Closed-walk bounds for the Γ-matrix Kitaev model on the line graph of the quartz net, K = (2, 3, 1)

Eight-level systems, each with seven anticommuting Hermitian matrices Γ that square to 1, sit on the infinite line graph of the quartz net (a site on each of its bonds, with two sites joined if those bonds meet). Its 3D cell has six sites (A1 to A6), and A6(1,0,1) is A6 shifted by (1,0,1) cells. Each cell's 18 bonds form three symmetry classes:
class 1, K₁ = 2: A1–A5, A1–A6(1,0,1), A2–A3, A2–A4, A3–A4(0,0,−1), A5–A6(1,0,0) (making chains)
class 2, K₂ = 3: A1–A4, A1–A4(1,1,0), A2–A5, A2–A5(−1,0,0), A3–A6, A3–A6(0,−1,0) (making chains)
class 3, K₃ = 1: A1–A2, A1–A3(1,1,1), A2–A6, A3–A5(−1,0,0), A4–A5, A4–A6(0,−1,1) (making chains)
A site uses a different Γ for each of its bonds in H = Σ K ΓᵢΓⱼ. Bound the ground-state energy per site, e, without assuming a flux sector.

Bounds are rounded outwards (lower ones down, upper ones up), and any percentage after “over” down. Gaps come from the printed bounds.

Kitaev's mapping turns H into free Majorana fermions with conserved bond signs uᵢⱼ = −uⱼᵢ = ±1. For the best signs, e = −⟨|ε|⟩/2, averaged over the eigenvalues ε of Mᵢⱼ = iKuᵢⱼ. Row sums show |ε| ≤ 12. The moments μₙ = ⟨εⁿ⟩ count closed walks, and odd loops cancel against their reverses. Let w₁, w₂, w₃, w₄ be the mean product of iu around these loops, from −1 (π flux) to 1:
w₁: A1–A4–A2–A5, three squares a cell
w₂: A1–A2–A5–A4, three squares a cell
w₃: A1–A2–A4–A5, three squares a cell
w₄: A1–A4–A3(0,0,1)–A2(0,0,1)–A5(0,0,1)–A6(1,0,1), three hexagons a cell
With ΣK² = 28 at A1,
  μ₂ = 28
  μ₄ = 1372 + 144w₁ + 36w₂ + 16w₃
  μ₆ = 79576 + 18144w₁ + 4536w₂ + 2016w₃ + 864w₄
  μ₈ = 5024432 + 1777536w₁ + 442224w₂ + 192384w₃ + 154368w₄ + 246208v
where −1 ≤ v ≤ 1 averages the 291 further loops a cell that 8 steps can trace.

Cauchy–Schwarz gives e ≥ −√μ₂/2 ≥ −2.6458. An even polynomial that touches t = |ε| from above at 3 and 7 uses more:
  53361 + 9223t² − 137t⁴ + t⁶ − 42000t = (t − 3)²(t − 7)²(121 + 20t + t²) ≥ 0.
Averaging gives 42000⟨|ε|⟩ ≤ 203217 − 1584w₁ − 396w₂ − 176w₃ + 864w₄, which is at most 206237, at w₁ = −1, w₂ = −1, w₃ = −1 and w₄ = 1. So e ≥ −206237/84000 > −2.4553.

For a trial sector, take u = 1 along each bond as listed, but −1 on A1–A5, A1–A4(1,1,0), A3–A6, A4–A5, A1(0,0,1)–A6(1,0,2), A1(0,0,1)–A4(0,0,1), A3(0,0,1)–A6(0,0,1), A2(0,0,1)–A6(0,0,1), A3(0,0,1)–A5(−1,0,1) and A4(0,0,1)–A6(0,−1,2), repeated by (1,0,0), (0,1,0) and (0,0,2). Then w₁ = −1, w₂ = −1, w₃ = −1 and w₄ = 1, and this sector has μ₄ = 1176 and μ₆ = 55744. Hölder's inequality gives e ≤ −√(μ₂³/μ₄)/2 ≤ −2.1602, and polynomials under |ε| of degree 8 and 32 give −2.3386 and −2.4167. An uncertified band sum is −2.4193.

Any even polynomial above |ε| on [0, 12] bounds e from below once every loop is given its worst flux. A linear program picks one of each degree, and Sturm's theorem checks it. The last two columns describe the uncertified optimum, and like the gap they use the loop relations.
degree | loop types | e ≥ | with loop relations | relative gap to −2.4167 | touches at t | w₁, w₂, w₃, w₄
2 | 0 | −2.6458 | −2.6458 | 9.5% | 5.3 | –
4 | 3 | −2.5806 | −2.5806 | 6.8% | 5.0, 12.0 | −1, −1, −1
6 | 4 | −2.4552 | −2.4552 | 1.6% | 3.0, 7.0 | −1, −1, −1, 1
8 | 37 | −2.4552 | −2.4504 | 1.4% | 2.9, 6.9, 12.0 | −1, −1, −1, 1
10 | 517 | −2.4552 | −2.4334 | 0.69% | 2.5, 6.0, 7.5 | −0.96, −0.95, −0.95, 1
The 5594 loop relations at degree 10 are among the linear inequalities that follow when two loops' signs fix that of a third.

The best lower bound is the table's entry for degree 10 with loop relations, from a separate polynomial that isn't printed. So −2.4334 ≤ e ≤ −2.4167. At degree 10 with the loop relations, w₁ ≥ −0.55 would force e ≥ −2.4164, so over 77% of those squares have π flux; and w₂ ≥ 0.66 would force e ≥ −2.4164, so over 17% of those squares have π flux; and w₃ ≥ 0.66 would force e ≥ −2.4164, so over 17% of those squares have π flux. The 0.0167 between the bounds is too wide for this energy argument to fix the sign of w₂ or w₃. Only w₁, w₂ and w₃ were tested in this way.